A one-dimensional cluster A₃B with contact forces

The real line holds three bosons A of mass 1 and a fixed centre B. H = Σpᵢ²/2mᵢ + Σgᵢⱼδ(xᵢ − xⱼ) over six pairs (ħ = 1), where g(AA) = 1 and g(AB) = −2. Is A₃B stable, and where is the bottom E of its spectrum?

Decimal bounds, including those on the margin of stability, are rounded outwards (lower ones down, upper ones up). Percentages come from the printed bounds.

A pair of reduced mass μ has the cusp exp(−κ|x|), with κ = −μg: κ(AA) = −1 × 1/2 = −1/2 and κ(AB) = 2 × 1 = 2. So AB is bound at −½ × 2 × 2 = −2.

Share each particle's kinetic energy equally among its attractive pairs (one for A), which then have reduced masses μ(AB) = 1. Dropping the AA repulsion leaves E ≥ −Σμg²/2 = −6.

Barta: E is at least the least Hψ/ψ of any positive ψ. The product ψ of the six cusps cancels every δ, and decays in each gap at the rate a = Σκ of the pairs spanning it. With vᵢ = −∂ᵢ ln ψ/mᵢ, the two orderings up to reflection have
ordering | a | v | Hψ/ψ = −Σ½mv² | probability
AAAB | 1, 3, 6 | −1, −2, −3, 0 | −1/2 − 2 − 9/2 = −7 | 1/7
AABA | 1, 3, 1 | −1, −2, 0, 1 | −1/2 − 2 − 1/2 = −3 | 6/7
The least value, in AAAB, proves E ≥ −7. The probabilities go as 1/Πa, and averaging gives E ≤ −25/7 ≤ −3.5714.

The v need not be a gradient. Squaring ∂ᵢ + mᵢvᵢ proves E ≥ −max Σ½mv² whenever the separation speeds of two neighbours, before and after their exchange, add up to at least −2g: −2 for AA and 4 for AB. The centre B keeps v = 0. The optimum rounds to this, with v reversed and negated in mirror images.
ordering | v | Σ½mv²
AAAB | −0.37, −1.37, −2.37, 0 | 3.81535
AABA | −1, −2, 0, 1.63 | 3.82845
In AABA, for instance, AA has 2 × (−1) = −2, AB has 2 + 2 = 4 with ABAA and BA has 1.63 + 2.37 = 4 with AAAB. Hence E ≥ −3.82845.

For an upper bound, let the rate in a gap depend freely on the two groups that it separates: a = 1.2 for A–A₂B, 5.5 for B–A₃ and 3.1 for A₂–AB.
ordering | probability | v | Σ½mv² | contacts Σga
AAAB | 0.1791 | −1.2, −1.9, −2.4, 0 | 5.405 | 1.2 + 3.1 − 11 = −6.7
AABA | 0.8209 | −1.2, −1.9, 0, 1.2 | 3.245 | 1.2 − 6.2 − 2.4 = −7.4
The unrounded entries give E ≤ −3.6427, and sums of 3, 8 and 24 such functions, with identical particles told apart and then symmetrized, give −3.6790, −3.6975 and −3.7024 (0.87 s).

Against E ≤ −3.7024, relative gaps are 62% for shared kinetic energy, 89% for Barta and 3.3% for the unrounded v, whose bound is −3.8248 (4 ms). Dropping the AA repulsion lowers that to −6.000. Uncertified, the optimum's multipliers (and the trial state) give probability 0.717 (0.786) to AABA and 0.283 (0.214) to AAAB, while ⟨δ⟩ is 0.44 (0.55) for AA and 1.49 (1.51) for AB.

The same bound on the fragments gives thresholds of at least −3.1888 for A + A₂B, −2 for A₂ + AB and 0 for B + A₃. So A₃B is stable, by at least 0.5136, or about 14% of |E|.